A waveguide of width 3 with two bulges

x | 0 | 6 | 10 | 12 | 18 | 20 | 22 | 25 | 31 | 33
ceiling | 3 | −1 | 0 | 1 | 4 | 3 | 4 | 6 | 4 | 2
floor | 0 | −2 | −3 | −3 | −2 | −1 | 0 | 0 | −1 | −1

Two hard walls run straight between these heights, and level beyond them. Bound the eigenvalues λₙ of −∇² below the continuum.

Bounds are rounded outwards (lower ones down, upper ones up), and all levels with the potential V are rounded down. Gaps and percentages come from the printed numbers.

The continuum's edge is π²/9 = 1.096623. A cross-section of width w costs at least V = π²/w², so the lowest level of −f″ + Vf is a lower bound. Trial states f(x) times the local transverse ground state instead see W = V + (π²(a² + ab + b²)/3 + (a − b)²/4)/w², where a and b are the floor's and ceiling's slopes. So every level of −f″ + Wf is an upper bound (Born–Huang).

x | w | a, b | Ww²
0 to 6 | 3 to 1 | −1/3, −2/3 | 34π²/27 + 1/36 = 12.46
6 to 10 | 1 to 3 | −1/4, 1/4 | 49π²/48 + 1/16 = 10.14
10 to 12 | 3 to 4 | 0, 1/2 | 13π²/12 + 1/16 = 10.75
12 to 18 | 4 to 6 | 1/6, 1/2 | 121π²/108 + 1/36 = 11.09
18 to 20 | 6 to 4 | 1/2, −1/2 | 13π²/12 + 1/4 = 10.94
20 to 22 | 4 | 1/2, 1/2 | 5π²/4 = 12.34
22 to 25 | 4 to 6 | 0, 2/3 | 31π²/27 + 1/9 = 11.44
25 to 31 | 6 to 5 | −1/6, −1/3 | 115π²/108 + 1/144 = 10.52
31 to 33 | 5 to 3 | 0, −1 | 4π²/3 + 1/4 = 13.41

At the energy edge − κ², the solution that decays on the left starts with f′/f = κ. By Sturm, a level lies lower exactly if f has a node or ends with f′/f < −κ. In unit steps, integrate with each step's least V at κ = 0.86, and with its largest W at κ = 0.8. The integration carries unrounded values.

to x | w there | least V | f′/f | largest W | f′/f
1 | 8/3 | 1.097 | 0.860 | 1.752 | 1.098
2 | 7/3 | 1.388 | 0.993 | 2.288 | 1.335
3 | 2 | 1.813 | 1.186 | 3.114 | 1.618
4 | 5/3 | 2.467 | 1.437 | 4.484 | 1.999
5 | 4/3 | 3.553 | 1.777 | 7.007 | 2.556
6 | 1 | 5.552 | 2.273 | 12.456 | 3.463
7 | 3/2 | 4.386 | 2.012 | 10.138 | 3.112
8 | 2 | 2.467 | 1.479 | 4.506 | 2.028
9 | 5/2 | 1.579 | 1.141 | 2.534 | 1.469
10 | 3 | 1.097 | 0.904 | 1.622 | 1.118
11 | 7/2 | 0.806 | 0.724 | 1.195 | 0.901
12 | 4 | 0.617 | 0.578 | 0.878 | 0.709
13 | 13/3 | 0.526 | 0.477 | 0.693 | 0.560
14 | 14/3 | 0.453 | 0.390 | 0.590 | 0.448
15 | 5 | 0.395 | 0.308 | 0.509 | 0.347
16 | 16/3 | 0.347 | 0.228 | 0.443 | 0.247
17 | 17/3 | 0.307 | 0.144 | 0.390 | 0.143
18 | 6 | 0.274 | 0.051 | 0.345 | 0.024
19 | 5 | 0.274 | −0.032 | 0.438 | 0.004
20 | 4 | 0.395 | 0.005 | 0.684 | 0.215
21 | 4 | 0.617 | 0.243 | 0.771 | 0.419
22 | 4 | 0.617 | 0.394 | 0.771 | 0.510
23 | 14/3 | 0.453 | 0.353 | 0.715 | 0.509
24 | 16/3 | 0.347 | 0.253 | 0.525 | 0.385
25 | 6 | 0.274 | 0.133 | 0.402 | 0.237
26 | 35/6 | 0.274 | 0.042 | 0.309 | 0.065
27 | 17/3 | 0.290 | −0.025 | 0.327 | −0.065
28 | 11/2 | 0.307 | −0.078 | 0.348 | −0.191
29 | 16/3 | 0.326 | −0.118 | 0.370 | −0.350
30 | 31/6 | 0.347 | −0.145 | 0.394 | −0.644
31 | 5 | 0.370 | −0.155 | 0.421 | −1.958
32 | 4 | 0.395 | −0.139 | 0.838 | node
33 | 3 | 0.617 | 0.115 | 1.490 | –

The first ends above −0.86 with no node, so no level is below 0.3570. The second has a node, so λ₁ ≤ 0.4567. These and finer steps give these levels, where with V only the first is a bound:

step | levels with V | with W
1 | 0.3671, 0.4144, 0.5579, 0.6692, 0.8217, 0.9813 | 0.4448, 0.5339, 0.7050, 0.8375, 1.0123
1/4 | 0.3815, 0.4354, 0.5841, 0.7015, 0.8568, 1.0230 | 0.4265, 0.5004, 0.6678, 0.7917, 0.9652
1/32 | 0.3861, 0.4424, 0.5924, 0.7118, 0.8679, 1.0360 | 0.4217, 0.4919, 0.6581, 0.7795, 0.9522

Cutting off a lead 1.5 widths down with a Robin wall of coefficient κ leaves a tail that costs at least its threshold minus κ². So λₙ is at least the smaller of that and the cut region's n-th level, which finite elements bound by Lehmann–Goerisch. The same functions, with tails that decay at the rate κ, give upper bounds. Binding is the edge minus the upper bound.

n | κ | lower | upper | binding/edge | gap/binding
1 | 0.8269 | 0.412568 | 0.412569 | 62.4% | 0.00015%
2 | 0.7843 | 0.481289 | 0.481291 | 56.1% | 0.00033%
3 | 0.6757 | 0.639853 | 0.639854 | 41.7% | 0.00022%
4 | 0.5888 | 0.749832 | 0.749834 | 31.6% | 0.00058%
5 | 0.4302 | 0.911433 | 0.911436 | 16.9% | 0.0016%
6 | 0.1893 | 1.06073 | 1.06075 | 3.27% | 0.056%

Neumann cuts at x = 0 and 33 leave level 7 at or above 1.206, so exactly six levels lie below the edge. Of the binding energies of the first six, in steps of 1/32, V gives 104%, 106%, 110%, 111%, 124% and 169%, and W gives 99%, 98%, 96%, 91%, 78% and nothing.